Weighted Anderson clusters for a spin-½ Heisenberg strip with three sites, one square and one pentagon per cell

Each cell n ∈ ℤ has spins aₙ, bₙ and cₙ of length ½ (ħ = 1), and

H = Σₙ [aₙ·bₙ + aₙ·bₙ₊₁ + 0.5 (bₙ·aₙ₊₁ + bₙ·cₙ₊₁ + cₙ·aₙ₊₂)].

Bound the ground-state energy per cell, e, by sharing each coupling among its copies in a finite cluster, equally and then optimally.

Gaps come from the printed, rounded bounds.

If the translates of K add up to H, then e is at least K's lowest level. All bounds are verified and rounded outwards. On the consecutive sites a₁, b₁, c₁, a₂, b₂, c₂, a₃ (written a₁…a₃), equal shares give

K = (1/2) (a₁·b₁ + a₂·b₂ + b₁·c₂ + c₁·a₃) + a₁·b₂ + (1/4) (b₁·a₂ + b₂·a₃).

The sectors of K begin at −1.6714 for total spin ½ (14 multiplets), −1.200 for 3/2 (14), −0.534 for 5/2 (6) and 0.875 for 7/2 (1). So e ≥ −1.672.

The lowest multiplet has ⟨a₁·b₁⟩ = −0.27 and ⟨a₂·b₂⟩ = −0.33; ⟨b₁·a₂⟩ = −0.32 and ⟨b₂·a₃⟩ = −0.08. To first order, moving part of a positive coupling to a copy with a higher mean raises the level. Optimizing and rounding gives

K = 0.6 a₁·b₁ + 0.4 a₂·b₂ + a₁·b₂ + 0.5 b₂·a₃ + 0.5 b₁·c₂ + 0.5 c₁·a₃.

The sectors of K begin at −1.6412 for total spin ½, −1.243 for 3/2, −0.606 for 5/2 and 0.875 for 7/2. So e ≥ −1.642. This cluster's −1.641 in the table below uses the shares before rounding.

Matrix-product states of bond dimension χ give e ≤ −0.896 (χ = 2), −0.994 (χ = 4), −1.059 (χ = 8), −1.116 (χ = 16), −1.137 (χ = 32) and −1.141 (χ = 48). For 11 of the 22 clusters tried, picked by their results, the table has the lower bound with equal shares, that level's total spin, and the bound with optimized shares. A gap is the distance to −1.141 as a fraction of |e| ≈ 1.141.

cluster | spins | states | equal shares | total spin | gap | optimized | gap | time
a₁…a₃ | 7 | 128 | −1.672 | ½ | 47% | −1.641 | 44% | 0.03 s
b₁…c₃ | 8 | 256 | −1.634 | 0 | 43% | −1.618 | 42% | 0.07 s
a₁…c₃ | 9 | 512 | −1.496 | ½ | 31% | −1.420 | 24% | 0.1 s
a₁…a₄ | 10 | 1024 | −1.434 | 0 | 26% | −1.378 | 21% | 0.2 s
b₁…b₄ | 10 | 1024 | −1.434 | 0 | 26% | −1.378 | 21% | 0.2 s
c₁…c₄ | 10 | 1024 | −1.400 | 0 | 23% | −1.326 | 16% | 0.2 s
b₁…c₄ | 11 | 2048 | −1.350 | ½ | 18% | −1.288 | 13% | 0.2 s
a₁…c₄ | 12 | 4096 | −1.314 | 0 | 15% | −1.268 | 11% | 0.4 s
c₁…c₅ | 13 | 8192 | −1.288 | ½ | 13% | −1.250 | 9.6% | 0.4 s
b₁…c₅ | 14 | 16384 | −1.301 | 0 | 14% | −1.244 | 9.0% | 3 s
c₁…a₆ | 14 | 16384 | −1.301 | 0 | 14% | −1.244 | 9.0% | 3 s

So −1.244 ≤ e ≤ −1.141. The lower bound comes from the row b₁…c₅, by a separate certificate that is not printed. On b₁…c₄ optimizing gains 0.062. With the rest kept equal, reweighting aₙ·bₙ and aₙ·bₙ₊₁ alone recovers 45% of the unrounded gain; bₙ·aₙ₊₁, bₙ·cₙ₊₁ and cₙ·aₙ₊₂ alone, 32% (separate gains need not add up).

On c₁…a₆, the rounded shares below, listed from left to right, prove e ≥ −1.246. This cluster's −1.244 in the table above uses the shares before rounding. At the optimum, some state of the lowest level gives all copies of a term one mean. The means are uncertified.

term | copies' means at equal shares | new shares | common mean at the optimum | trial state
aₙ·bₙ | −0.36, −0.29, −0.31, −0.54 | 0.07, 0.45, 0.42, 0.06 | −0.389 | −0.431
aₙ·bₙ₊₁ | −0.54, −0.38, −0.40 | 0.24, 0.52, 0.24 | −0.395 | −0.326
bₙ·aₙ₊₁ | −0.20, −0.11, −0.21, −0.14 | 0.14, 0.17, 0.14, 0.05 | −0.199 | −0.177
bₙ·cₙ₊₁ | −0.54, −0.20, −0.43 | 0.07, 0.24, 0.19 | −0.361 | −0.296
cₙ·aₙ₊₂ | −0.44, −0.45, −0.11, −0.65 | 0.17, 0.15, 0.1, 0.08 | −0.358 | −0.296

Periodic rings have the uncertified energies per cell −1.0988 for 3 cells (above [−1.244, −1.141]), −1.0714 for 4 (above) and −1.1020 for 5 (above).

With coupling J on bₙ·aₙ₊₁, bₙ·cₙ₊₁ and cₙ·aₙ₊₂, the cluster a₁…a₃ has these rounded best shares. The upper bounds use χ ≤ 16.

J | equal-share bound | shares of aₙ·bₙ | bₙ·aₙ₊₁ | e ≥ | e ≤
0.25 | −1.306 | 0.6, 0.4 | −0.1, 0.35 | −1.265 | −0.959
0.75 | −2.055 | 0.7, 0.3 | 0.2, 0.55 | −2.027 | −1.312
1 | −2.445 | 0.75, 0.25 | 0.25, 0.75 | −2.418 | −1.536
1.5 | −3.235 | 0.75, 0.25 | 0.5, 1 | −3.205 | −2.050